Where Temple's bound loses for ¹A′, ³A′ and ³A″ in LiHeH⁴⁺ (equilateral triangle, R = 0.8 bohr)

Two electrons move in the continuum around fixed nuclei: Li, He and H form an equilateral triangle of side R, where R = 0.8. In atomic units Ĥ = h₁ + h₂ + 1/r₁₂, with h = −∇²/2 − 3/r_Li − 2/r_He − 1/r_H. Energies omit the nuclear repulsion, 2/0.8 + 3/0.8 + 6/0.8 = 13.75. The point group is Cs, with Li at (0.35, 0, 0), He at (−0.40, 0.26, 0) and H at (−0.25, −0.52, 0). In each of the sectors ¹A′ (totally symmetric), ³A′ and ³A″ (transforming like z), the levels are E₀ ≤ E₁ ≤ …, with each multiplet counted once. How is a trial function's residual spread over kinetic energy, and what does weighting it gain?

Bounds are rounded outwards (lower ones and ρ down, upper ones up), and gaps and percentages come from the printed numbers. Gaps, w and w·m are rounded up, and shares of ‖r‖² down.

Certified lower bounds on the levels of h include −8.564 (1a′), −5.151 (2a′), −4.036 (3a′), −3.597 (1a″), −2.992 (4a′), −1.987 (2a″) and −1.915 (3a″). Their sums bound the levels of Ĥ, as the repulsion is positive. Bazley's projection, 1/r₁₂ ≥ (Q r₁₂ Q)⁻¹ with Q spanned by the pairs of 39 orbitals, restores part of it:

sector | some low configurations without repulsion | Bazley's E₀ ≥ | Bazley's E₁ ≥
¹A′ | (1a′)² −17.128, 1a′ 2a′ −13.715, 1a′ 3a′ −12.600 | −15.504 | −12.276
³A′ | 1a′ 2a′ −13.715, 1a′ 3a′ −12.600, 1a′ 4a′ −11.556 | −12.712 | −11.676
³A″ | 1a′ 1a″ −12.161, 1a′ 2a″ −10.551, 1a′ 3a″ −10.479 | −11.278 | −9.972

For a normalized ψ of K symmetrized correlated Gaussians, λ = ⟨Ĥ⟩ is an upper bound and r = (Ĥ − λ)ψ is the residual. If λ < ρ ≤ E₁, then (Ĥ − E₀)(Ĥ − ρ) ≥ 0, which gives Temple's E₀ ≥ λ − ‖r‖²/(ρ − λ). Even with half its kinetic energy, h is certified to stay above −13.2. So with T the electrons' kinetic energy and any s > 0, Ĥ + c ≥ (T + s)/2 for c = 26.4 + s/2. Dividing the product by Ĥ + c discounts the residual's short wavelengths, and gives the weighted bound E₀ ≥ λ − μ(ρ + c)/(ρ − λ) for a certified μ ≥ 2⟨r|(T + s)⁻¹|r⟩. Both norms are rounded up far enough to cover the rounding of λ.

Both norms come from m(t) = ⟨r|exp(−tT)|r⟩, in which kinetic energies above about 1/t are damped: ‖r‖² = m(0), and μ must be at least 2∫exp(−st)m(t)dt over t > 0. That integrand is convex, so trapezoids overestimate it, and any μ ≥ Σ w·m will do. The weight w is exp(−st) times the lengths of the intervals beside t, with 2/s for the unbounded one. Each sector's first table has m for several bases, and that sum for the largest, all rounded up. Its second compares some smaller bases' gaps with their error, estimated by the height δ of their λ above the best one.

¹A′ has ρ = −12.276, s = 5 and c = 28.9:

t | m, K = 16 | m, K = 64 | m, K = 256 | w | w·m
0 | 11.3 | 3.16 | 0.421 | 1.00×10⁻⁶ | 4.21×10⁻⁷
1×10⁻⁶ | not computed | not computed | 0.0344 | 5.00×10⁻⁶ | 1.72×10⁻⁷
5×10⁻⁶ | not computed | not computed | 0.0111 | 1.90×10⁻⁵ | 2.11×10⁻⁷
2×10⁻⁵ | not computed | 0.534 | 0.00465 | 9.50×10⁻⁵ | 4.42×10⁻⁷
0.0001 | 3.98 | 0.166 | 0.00176 | 0.000480 | 8.45×10⁻⁷
0.0005 | 1.57 | 0.0508 | 0.000620 | 0.00190 | 1.18×10⁻⁶
0.002 | 0.696 | 0.0175 | 0.000242 | 0.00941 | 2.28×10⁻⁶
0.01 | 0.177 | 0.00440 | 6.37×10⁻⁵ | 0.0457 | 2.92×10⁻⁶
0.05 | 0.0270 | 0.000663 | 8.29×10⁻⁶ | 0.148 | 1.23×10⁻⁶
0.2 | 0.00326 | 6.81×10⁻⁵ | 7.29×10⁻⁷ | 0.203 | 1.48×10⁻⁷

The sum is at most 9.85×10⁻⁶. With μ = 9.85×10⁻⁶ and λ = −15.3963649 the gap is 9.85×10⁻⁶·16.624/3.1203649 ≤ 0.0000525, against Temple's 0.421/3.1203649 ≤ 0.135. So E₀ ∈ [−15.3964174, −15.3963649].

K | λ | δ | ‖r‖² | μ | Temple gap/δ | weighted gap/δ
4 | −15.267 | 0.129 | 27.1 | 0.246 | 70 | 11
8 | −15.349 | 0.0474 | 20.7 | 0.110 | 142 | 13
16 | −15.385 | 0.0114 | 11.3 | 0.0253 | 319 | 12
32 | −15.3942 | 0.00216 | 5.89 | 0.00552 | 874 | 14
64 | −15.39607 | 0.000295 | 3.16 | 0.000770 | 3433 | 14

³A′ has ρ = −11.676, s = 5 and c = 28.9:

t | m, K = 16 | m, K = 64 | m, K = 256 | w | w·m
0 | 12.2 | 2.87 | 0.561 | 5.00×10⁻⁶ | 2.81×10⁻⁶
5×10⁻⁶ | not computed | not computed | 0.0234 | 2.00×10⁻⁵ | 4.68×10⁻⁷
2×10⁻⁵ | not computed | 0.612 | 0.00871 | 9.50×10⁻⁵ | 8.28×10⁻⁷
0.0001 | not computed | 0.236 | 0.00313 | 0.000480 | 1.51×10⁻⁶
0.0005 | 2.21 | 0.0790 | 0.00124 | 0.00190 | 2.36×10⁻⁶
0.002 | 0.950 | 0.0273 | 0.000576 | 0.00941 | 5.43×10⁻⁶
0.01 | 0.315 | 0.00781 | 0.000177 | 0.0457 | 8.09×10⁻⁶
0.05 | 0.0664 | 0.00117 | 2.50×10⁻⁵ | 0.148 | 3.70×10⁻⁶
0.2 | 0.00777 | 0.000103 | 2.38×10⁻⁶ | 0.203 | 4.84×10⁻⁷

The sum is at most 2.57×10⁻⁵. With μ = 2.57×10⁻⁵ and λ = −12.689288 the gap is 2.57×10⁻⁵·17.224/1.013288 ≤ 0.000437, against Temple's 0.561/1.013288 ≤ 0.554. So E₀ ∈ [−12.689725, −12.689288].

K | λ | δ | ‖r‖² | μ | Temple gap/δ | weighted gap/δ
2 | −12.158 | 0.531 | 35.9 | 0.777 | 140 | 52
4 | −12.446 | 0.243 | 27.0 | 0.334 | 144 | 31
8 | −12.590 | 0.0993 | 20.0 | 0.165 | 220 | 31
16 | −12.667 | 0.0223 | 12.2 | 0.0452 | 552 | 35

³A″ has ρ = −9.972, s = 5 and c = 28.9:

t | m, K = 16 | m, K = 64 | m, K = 256 | w | w·m
0 | 7.30 | 1.59 | 0.313 | 5.00×10⁻⁶ | 1.57×10⁻⁶
5×10⁻⁶ | not computed | not computed | 0.0251 | 2.00×10⁻⁵ | 5.02×10⁻⁷
2×10⁻⁵ | not computed | 0.298 | 0.00929 | 9.50×10⁻⁵ | 8.83×10⁻⁷
0.0001 | 2.90 | 0.119 | 0.00354 | 0.000480 | 1.70×10⁻⁶
0.0005 | 0.916 | 0.0358 | 0.00149 | 0.00190 | 2.84×10⁻⁶
0.002 | 0.294 | 0.0135 | 0.000746 | 0.00941 | 7.02×10⁻⁶
0.01 | 0.105 | 0.00409 | 0.000276 | 0.0457 | 1.27×10⁻⁵
0.05 | 0.0253 | 0.000758 | 5.38×10⁻⁵ | 0.148 | 7.97×10⁻⁶
0.2 | 0.00320 | 9.46×10⁻⁵ | 6.31×10⁻⁶ | 0.203 | 1.29×10⁻⁶

The sum is at most 3.65×10⁻⁵. With μ = 3.65×10⁻⁵ and λ = −11.261114 the gap is 3.65×10⁻⁵·18.928/1.289114 ≤ 0.000536, against Temple's 0.313/1.289114 ≤ 0.243. So E₀ ∈ [−11.261650, −11.261114].

K | λ | δ | ‖r‖² | μ | Temple gap/δ | weighted gap/δ
1 | −10.563 | 0.698 | 20.3 | 0.953 | 49 | 44
2 | −10.990 | 0.271 | 21.7 | 0.418 | 79 | 29
4 | −11.139 | 0.122 | 18.1 | 0.208 | 127 | 28
8 | −11.228 | 0.0331 | 10.8 | 0.0575 | 260 | 26
32 | −11.2597 | 0.00141 | 3.07 | 0.00309 | 1691 | 32

At most 2.72 m(t) of ‖r‖² can lie at kinetic energies T < 1/t, so the rest lies higher. That share is shown for the largest basis, using a lower bound on its ‖r‖². The table also gives the factors by which the error and the two norms fall as K grows, and the enclosure's width relative to the ionization energy (the ion's ground energy, from a separate trial function, less this level's upper bound: −8.561 + 15.396 = 6.835 for ¹A′, −8.561 + 12.689 = 4.128 for ³A′, −8.561 + 11.261 = 2.700 for ³A″).

sector | share of ‖r‖² | K | δ falls by | μ by | ‖r‖² by | width | seconds for the largest basis
¹A′ | 1 − 2.72·0.0344/0.420 ≥ 77% at T > 1000000 | 16 → 64 | 39 | 33 | 3.6 | 0.00077% | 67
³A′ | 1 − 2.72·0.0234/0.560 ≥ 88% at T > 200000 | 4 → 16 | 11 | 7.4 | 2.2 | 0.011% | 63
³A″ | 1 − 2.72·0.0251/0.311 ≥ 78% at T > 200000 | 4 → 32 | 87 | 67 | 5.9 | 0.020% | 100